Ising model on the maple-leaf lattice, with J₁, J₁′, J₁″, J₂″, J₃ and h

The infinite maple-leaf lattice consists of the integer points (x, y) with x + 3y not divisible by 7, with metric R² = x² + xy + y². Each site has a spin σ = ±1, and H = Σ J σᵢσⱼ − Σ h σᵢ, counting each pair once, with couplings labelled by symmetry class.

class | R² | example | pairs per site
1 | 1 | (1,0) to (2,0) | 1
1′ | 1 | (1,0) to (0,1) | 1
1″ | 1 | (0,1) to (1,1) | 1/2
2″ | 3 | (1,0) to (0,2) | 1/2
3 | 4 | (1,0) to (3,0) | 1

Bound the ground-state energy per site, E₀, for (J₁, J₁′, J₁″, J₂″, J₃, h) = (4, −2, 3, 1, 1, 1), (6, 4, 5, 5, 4, 15) and (4, 3, −1, 2, 1, 12).

With spatial averages M = ⟨σ⟩ and C = ⟨σᵢσⱼ⟩, the energy per site is E = J₁C₁ + J₁′C₁′ + (1/2)J₁″C₁″ + (1/2)J₂″C₂″ + J₃C₃ − hM. An inequality that holds in every state of a small cluster can be averaged over all the cluster's symmetry images. That makes it a linear constraint on these moments in any configuration, periodic or not. Below, a, b, c, … are the values on a cluster's sites, in order, and brackets give the classes of their pairs. Each step adds a constraint that the last optimum violates, and minimizes E again. The steps were picked from a wider search, with the final certificate known.

For (4, −2, 3, 1, 1, 1), E = −M + 4C₁ − 2C₁′ + (3/2)C₁″ + (1/2)C₂″ + C₃. Term by term, E ≥ −10 at the moments (M, C₁, C₁′, C₁″, C₂″, C₃) = (1, −1, 1, −1, −1, −1).
On the pair a (1,0), b (3,0) [in class 3], L₁ = ⟨(1−a)(1−b)⟩ = 1 − 2M + C₃ ≥ 0. It was −2 at the last optimum; now linear programming gives E ≥ −9 at (0, −1, 1, −1, −1, −1).
On the equilateral triangle a (1,0), b (2,0), c (1,1) [all pairs in class 1], ⟨(a+b+c)²⟩ = 3 + 6C₁ ≥ 1, as the sum is odd, so L₂ = 1 + 3C₁ ≥ 0. It was −2; now E ≥ −19/3 at (0, −1/3, 1, −1, −1, −1).
On (1,0), (0,1), (1,1) [ac in class 1; ab in 1′; bc in 1″], (b+c−a)² ≥ 1 gives L₃ = 1 − C₁ − C₁′ + C₁″ ≥ 0. It was −2/3; now E ≥ −16/3 at (0, −1/3, 1, −1/3, −1, −1).
On (1,0), (2,0), (0,2) [ab in 1; ac in 2″; bc in 3], (a+b+c)² ≥ 1 gives L₄ = 1 + C₁ + C₂″ + C₃ ≥ 0. It was −4/3; now E ≥ −14/3 at (2/3, −1/3, 1, −1/3, −1, 1/3).
The certificate is E + 14/3 = (1/2)L₁ + (5/3)L₂ + (3/2)L₃ + (1/2)L₄ + (1/2)(1 − C₁′), in which no term is negative. From above, a search of periodic cells suggests σ = −1 only where x − 4y ≡ 1, 4, 5, 16, 17, 20 mod 21 (18-site cell). Per cell 12 of 18, 0 of 18, 6 of 9, 6 of 9 and 12 of 18 pairs are antiparallel, and the moments are (1/3, −1/3, 1, −1/3, −1/3, −1/3), so E₀ = −14/3.
Relative to the ordering energy (a uniformly random configuration’s energy minus this one’s), 14/3, the gap went 114%, 93%, 36%, 14%, 0, and dropping one constraint reopens it to 21% (L₁), 71% (L₂), 21% (L₃) or 14% (L₄). The simpler choice of σ = −1 only where 2x − y ≡ 1, 6, 9, 10, 11, 12 mod 14 (12-site cell) has moments (0, −1/3, 1/3, 1/3, 1/3, −1), so the certificate's nonzero terms are L₃ = 4/3 and 1 − C₁′ = 2/3, and it lies (3/2)·(4/3) + (1/2)·(2/3) = 7/3 above the lower bound.

For (6, 4, 5, 5, 4, 15), E = −15M + 6C₁ + 4C₁′ + (5/2)C₁″ + (5/2)C₂″ + 4C₃. With L₁ to L₄, E ≥ −22 at (1, −1/3, −1, −1, −1, 1).
On (1,0), (0,1) [in class 1′], L₅ = ⟨(1−a)(1−b)⟩ = 1 − 2M + C₁′ ≥ 0. It was −2; now E ≥ −43/3 at (2/3, −1/3, 1/3, −1, −1, 1/3).
On the rhombus a (1,0), b (0,1), c (1,1), d (0,2) [ac, bd in 1; ab, cd in 1′; bc in 1″; ad in 2″], ⟨(a+b+c+d−1)²⟩ = 5 − 8M + 4C₁ + 4C₁′ + 2C₁″ + 2C₂″ ≥ 1, so L₆ = 2 − 4M + 2C₁ + 2C₁′ + C₁″ + C₂″ ≥ 0. It was −8/3; now E ≥ −9 at (2/9, −1/3, 1/3, −1, −1/9, −5/9).
On a (1,0), b (2,0), c (1,1), d (0,2) [ab, ac, bc in 1; cd in 1′; ad in 2″; bd in 3], ⟨(a+b+c+d−1)²⟩ = 5 − 8M + 6C₁ + 2C₁′ + 2C₂″ + 2C₃ ≥ 1, so L₇ = 2 − 4M + 3C₁ + C₁′ + C₂″ + C₃ ≥ 0. It was −2/9, but (0, −1/3, −1/3, −1, 1/3, −1) still reaches −9.
On a (0,−2), b (1,−2), c (2,−2), d (−1,−1), e (0,−1), f (1,−1), g (2,−1), k (−2,0), l (−1,0), m (1,0), o (2,0), p (−2,1), r (−1,1), s (0,1), t (1,1), u (−2,2), v (−1,2), w (0,2), add these lines, whose means follow the arrows:
  −2(a + c + k + o + u + w) − 3(b + d + e + f + g + l + m + p + r + s + t + v) → −48M
  2(be + dl + fg + mt + pr + sv) + ab + ae + cf + cg + dk + kl + mo + ot + pu + ru + sw + vw → 24C₁
  ad + bc + ef + el + fm + go + kp + lr + ms + rs + tw + uv → 12C₁′
  bf + de + gm + lp + rv + st → 6C₁″
  2(al + ce + fo + kr + mw + su) → 12C₂″
  3(ac + ak + co + ku + ow + uw) + 2(bl + dr + eg + ft + mv + ps) → 30C₃
  bd + bg + dp + gt + pv + tv − (af + cm + ek + lu + os + rw) → 0, in a further class 2′, with R² = 3
Over 2¹⁸ states the least sum is −36, so L₈ = 6 − 8M + 4C₁ + 2C₁′ + C₁″ + 2C₂″ + 5C₃ ≥ 0. It was −4/3; now E ≥ −79/9 at (2/9, −1/3, 1/9, −1, 1/3, −5/9).
On (0,1), (1,1) [in class 1″], L₉ = ⟨(1−a)(1−b)⟩ = 1 − 2M + C₁″ ≥ 0. It was −4/9; now E ≥ −17/2 at (1/6, −1/3, −1/3, −2/3, 2/3, −2/3).
On the sites of L₈, add:
  −(b + d + e + f + g + l + m + p + r + s + t + v) − 2(a + c + k + o + u + w) → −24M
  2(ab + cg + dk + ot + pu + vw) + ae + be + cf + dl + fg + kl + mo + mt + pr + ru + sv + sw → 24C₁
  2(ad + bc + go + kp + tw + uv) + ef + el + fm + lr + ms + rs → 18C₁′
  bf + de + gm + lp + rv + st → 6C₁″
  al + ce + fo + kr + mw + su → 6C₂″
  2(ac + ak + co + ku + ow + uw) + bl + dr + eg + ft + mv + ps → 18C₃
Over 2¹⁸ states the least sum is −24, so L₁₀ = 4 − 4M + 4C₁ + 3C₁′ + C₁″ + C₂″ + 3C₃ ≥ 0. It was −1; now E ≥ −25/3 at (2/9, −1/9, −1/9, −5/9, −1/9, −5/9).
The certificate is E + 25/3 = (19/12)L₁ + (7/6)L₆ + (2/3)L₇ + (1/4)L₈ + (11/12)L₉ + (1/6)L₁₀. Take σ = −1 only at (0,−3), (1,−3), (2,−2), (1,−1), (−5,0), (−2,0), (−1,0), (3,0), (6,0), (−4,1), (0,1), (2,1), (−4,2), (−3,2), (0,2), (2,2), (5,2), (6,2), (1,3), (−1,4), (0,5), with periods (9,−3), (3,6) (54-site cell). Per cell 30 of 54, 30 of 54, 21 of 27, 15 of 27 and 42 of 54 pairs are antiparallel, which matches the optimum, so E₀ = −25/3.
Relative to the ordering energy, 25/3, the gap went 164%, 72%, 8.0%, 8.0%, 5.3%, 2.0%, 0, and dropping one constraint reopens it to 5.4% (L₁), 9.7% (L₆), 4.0% (L₇), 0.80% (L₈), 5.2% (L₉) or 2.0% (L₁₀). For general couplings the multipliers are (22J₁′ + 2J₃ + 17h − 14J₁ − 17J₁″ − 25J₂″)/36 on L₁, (10J₁′ + 5J₂″ + 2h − 8J₁ − 2J₁″ − 4J₃)/18 on L₆, (5J₁ − 4J₁′ − J₁″ − 2J₂″ − 2J₃ + h)/9 on L₇, (J₁″ + 5J₂″ + 2J₃ − 2J₁ − 2J₁′ − h)/12 on L₈, (14J₁ − 22J₁′ + 17J₁″ − 11J₂″ − 2J₃ + h)/36 on L₉ and (4J₁ + 4J₁′ + J₁″ − 7J₂″ + 2J₃ − h)/18 on L₁₀. Varying J₁″ alone, the proof holds for 52/17 ≤ J₁″ ≤ 142/17.

For (4, 3, −1, 2, 1, 12), E = −12M + 4C₁ + 3C₁′ − (1/2)C₁″ + C₂″ + C₃. With L₁ to L₁₀, E ≥ −53/6 at (1, −1/3, 1, 1, 1, 1).
On (1,0), (2,0) [in class 1], L₁₁ = ⟨(1−a)(1−b)⟩ = 1 − 2M + C₁ ≥ 0. It was −4/3; now E ≥ −41/6 at (2/3, 1/3, 1/3, 1, −1, 1/3).
On (1,0), (0,2) [in class 2″], L₁₂ = ⟨(1−a)(1−b)⟩ = 1 − 2M + C₂″ ≥ 0. It was −4/3; now E ≥ −13/2 at (1/2, 0, 0, 1, 0, 0).
On the sites of L₈, add:
  −2(b + d + g + p + t + v) − 4(a + c + k + o + u + w) − 6(e + f + l + m + r + s) → −72M
  2(ab + ae + cf + cg + dk + kl + mo + ot + pu + ru + sw + vw) → 24C₁
  3(ef + el + fm + lr + ms + rs) → 18C₁′
  −2(bf + de + gm + lp + rv + st) → −12C₁″
  2(al + ce + fo + kr + mw + su) → 12C₂″
  2(bl + dr + eg + ft + mv + ps) + ac + ak + co + ku + ow + uw → 18C₃
Over 2¹⁸ states the least sum is −44, so L₁₃ = 22 − 36M + 12C₁ + 9C₁′ − 6C₁″ + 6C₂″ + 9C₃ ≥ 0. It was −2; now E ≥ −115/18 at (4/9, −1/9, −1/9, 1, −1/9, 1/3).
The certificate is E + 115/18 = 2L₅ + (1/2)L₇ + (11/6)L₁₁ + (1/6)L₁₂ + (1/18)L₁₃ + (1/6)(1 − C₁″). Take σ = −1 only where 3x − 5y ≡ 1, 2, 5, 6, 17, 23, 24, 25, 26, 32 mod 42 (36-site cell). Per cell 20 of 36, 20 of 36, 0 of 18, 10 of 18 and 12 of 36 pairs are antiparallel, which matches the optimum, so E₀ = −115/18.
Relative to the ordering energy, 115/18, the gap went 38%, 7.0%, 1.7%, 0, and dropping one constraint reopens it to 41% (L₅), 3.5% (L₇), 38% (L₁₁), 2.8% (L₁₂) or 1.7% (L₁₃). As C₁ = −1/9 + (1/2)L₇ + (1/6)L₁₁ − (1/6)L₁₂ − (1/18)L₁₃ + (1/3)(1 − C₁″), any configuration within ε of E₀ has −1/9 − ε ≤ C₁ ≤ −1/9 + 2ε.

The searches whose results were kept took 1 s.